How many s, p, d, f and g electrons does Tl²⁺ have?

The thallium ion Tl²⁺ has 79 electrons and a fixed nucleus, with H = Σᵢ(−½∇ᵢ² − 81/rᵢ) + W (continuum, nonrelativistic, atomic units), where W sums 1/rᵢⱼ over 3081 pairs. Let n count the electrons with orbital angular momentum l. Bound ⟨n⟩ in an exact ground state, of energy E.

Bounds are rounded outwards (lower ones down, upper ones up). The gap and percentages come from the printed numbers.

The Hartree–Fock determinant [Xe] 4f¹⁴ 5d¹⁰ 6s ²S gives E ≤ −18961. So for any number t, a lower bound L on H + tn gives, in the ground state, t⟨n⟩ ≥ L − E ≥ L + 18961. Smearing the 79 electrons to Gaussians of width s lowers their repulsion, and their difference from a screening charge (charges q shaped like exp(−r²/a²)) has a positive Coulomb energy. Dropping that square gives Onsager's inequality W ≥ Σᵢu(rᵢ) − D, with u(r) = maxₛ[Σq erf(r/√(a² + s²))/r − 1/(√(2π)s)] and D = ΣΣqq′/√(π(a² + a′²)). That leaves independent electrons, whose lowest levels we add up. At t = 0, (q, a) = (3.9, 0.027), (15.1, 0.099), (34.4, 0.31), (24.9, 0.91) gives D ≤ 7462.64 (the unrounded sum of self-energies near 225, 919, 1523, 272 and cross terms near 648, 486, 120, 1801, 463, 1005). At a few radii, with one term for each Gaussian and the smeared electron's self-energy last, adding the terms as rounded:

r | best s | u(r) | screened charge 81 − ru
0.01 | 0.014 | 140 + 170 + 125 + 31 − 28 = 438 | 76.6
0.03 | 0.018 | 105 + 164 + 125 + 31 − 22 = 403 | 68.9
0.1 | 0.038 | 38.9 + 123.5 + 120.2 + 30.7 − 10.5 = 302.8 | 50.7
0.3 | 0.089 | 13.0 + 50.3 + 93.1 + 29.7 − 4.5 = 181.6 | 26.5
1 | 0.31 | 3.90 + 15.10 + 34.36 + 21.38 − 1.29 = 73.45 | 7.6
3 | 1.2 | 1.30 + 5.03 + 11.46 + 8.26 − 0.33 = 25.72 | 3.8

Lower bounds on the filled levels of −½∇² − 81/r + u are 1s² −2857.98, 2s² −485.36, 2p⁶ −468.84, 3s² −117.32, 3p⁶ −109.12, 3d¹⁰ −93.42, 4s² −27.08, 4p⁶ −23.42, 4d¹⁰ −16.55, 4f¹⁴ −7.19, 5s² −5.31, 5p⁶ −4.04, 5d¹⁰ −1.96, 6s −1.29, so E ≥ −11839.87 − 7462.64 ≥ −19303. That gap, 342 or 1.8% of the upper bound's size, gets divided by t, so t can't be small, while a large t distorts the atom.

The term tn shifts every level of one l by t, so t > 0 bounds the count from below and t < 0 from above. Each time the screening is refitted and the levels are refilled. An l that the determinant leaves empty is only lowered. The table has the best t tried from a round series, and, if that gives information, a smaller and a larger one.

l | t | L | count
s | 200 | −18198 | ≥ 3.8
s | 500 | −17002 | ≥ 3.9
s | 1000 | −15999 | ≥ 2.9
s | −15 | −19614 | ≤ 43.6
s | −30 | −20069 | ≤ 37.0
s | −70 | −21766 | ≤ 40.1
p | 50 | −18523 | ≥ 8.7
p | 100 | −17923 | ≥ 10.3
p | 200 | −17201 | ≥ 8.8
p | −15 | −19826 | ≤ 57.7
p | −30 | −20507 | ≤ 51.6
p | −70 | −22772 | ≤ 54.5
d | 50 | −18582 | ≥ 7.5
d | 100 | −18082 | ≥ 8.7
d | 200 | −17904 | ≥ 5.2
d | −20 | −20096 | ≤ 56.8
d | −50 | −21701 | ≤ 54.8
d | −100 | −24742 | ≤ 57.9
f | 3000 | −19135 | ≥ −0.1 (no information)
f | −15 | −19731 | ≤ 51.4
f | −30 | −20286 | ≤ 44.2
f | −70 | −22245 | ≤ 47.0
g | −15 | −19494 | ≤ 35.6
g | −30 | −19935 | ≤ 32.5
g | −70 | −21717 | ≤ 39.4

With the s levels raised by 500, (q, a) = (3.7, 0.027), (13.8, 0.099), (34.5, 0.31), (25.7, 1) gives D ≤ 6901.24 and, per electron, the lower bounds 1s² −2380.34, 2p⁶ −486.17, 3p⁶ −119.34, 3d¹⁰ −104.58, 4p⁶ −28.90, 4d¹⁰ −22.08, 4f¹⁴ −12.62, 5p⁶ −6.35, 5d¹⁰ −3.87, 2s² −1.55, 6p⁶ −1.53, 5f −1.13, so H + tn ≥ −10100.63 − 6901.24 ≥ −17002. Compared with t = 0, the filling has 1 more in 5f and 6 more in 6p, with 2 fewer in 3s, 2 fewer in 4s, 2 fewer in 5s and 1 fewer in 6s. Hence the s count is ≥ (−17002 + 18961)/500 ≥ 3.9.

With the p levels raised by 100, (q, a) = (3.6, 0.026), (14.5, 0.095), (31.7, 0.29), (28, 0.98) gives D ≤ 7084.52 and, per electron, the lower bounds 1s² −2865.76, 2s² −492.31, 2p⁶ −375.96, 3s² −123.78, 3d¹⁰ −100.00, 4s² −32.29, 4d¹⁰ −21.72, 3p⁶ −15.64, 4f¹⁴ −12.39, 5s² −7.78, 5d¹⁰ −3.84, 6s² −1.87, 5f¹¹ −1.10, so H + tn ≥ −10838.34 − 7084.52 ≥ −17923. Compared with t = 0, the filling has 11 more in 5f and 1 more in 6s, with 6 fewer in 4p and 6 fewer in 5p. Hence the p count is ≥ (−17923 + 18961)/100 ≥ 10.3.

With the d levels lowered by 50, (q, a) = (4.8, 0.03), (19.9, 0.12), (22.6, 0.38), (29.4, 1.8) gives D ≤ 5678.64 and, per electron, the lower bounds 1s² −2893.18, 2s² −520.27, 2p⁶ −503.70, 3d¹⁰ −177.11, 3s² −150.45, 3p⁶ −142.36, 4d¹⁰ −93.30, 5d¹⁰ −66.52, 6d¹⁰ −56.17, 4s² −53.53, 7d¹⁰ −52.10, 8d⁹ −50.93, so H + tn ≥ −16021.59 − 5678.64 ≥ −21701. Compared with t = 0, the filling has 10 more in 6d, 10 more in 7d and 9 more in 8d, with 6 fewer in 4p, 14 fewer in 4f, 2 fewer in 5s, 6 fewer in 5p and 1 fewer in 6s. Hence the d count is ≤ (−21701 + 18961)/(−50) ≤ 54.8.

Taking the best rows, and that each count lies between 0 and 79:

l | determinant | certified
s | 2 + 2 + 2 + 2 + 2 + 1 | 3.9 to 37.0
p | 6 + 6 + 6 + 6 | 10.3 to 51.6
d | 10 + 10 + 10 | 8.7 to 54.8
f | 14 | 0.0 to 44.2
g | 0 | 0.0 to 32.5

The lower bounds account for 22.9 of the 79 electrons, or 29%. The table shows a positive mean count for s, p and d, and leaves that open for f and g.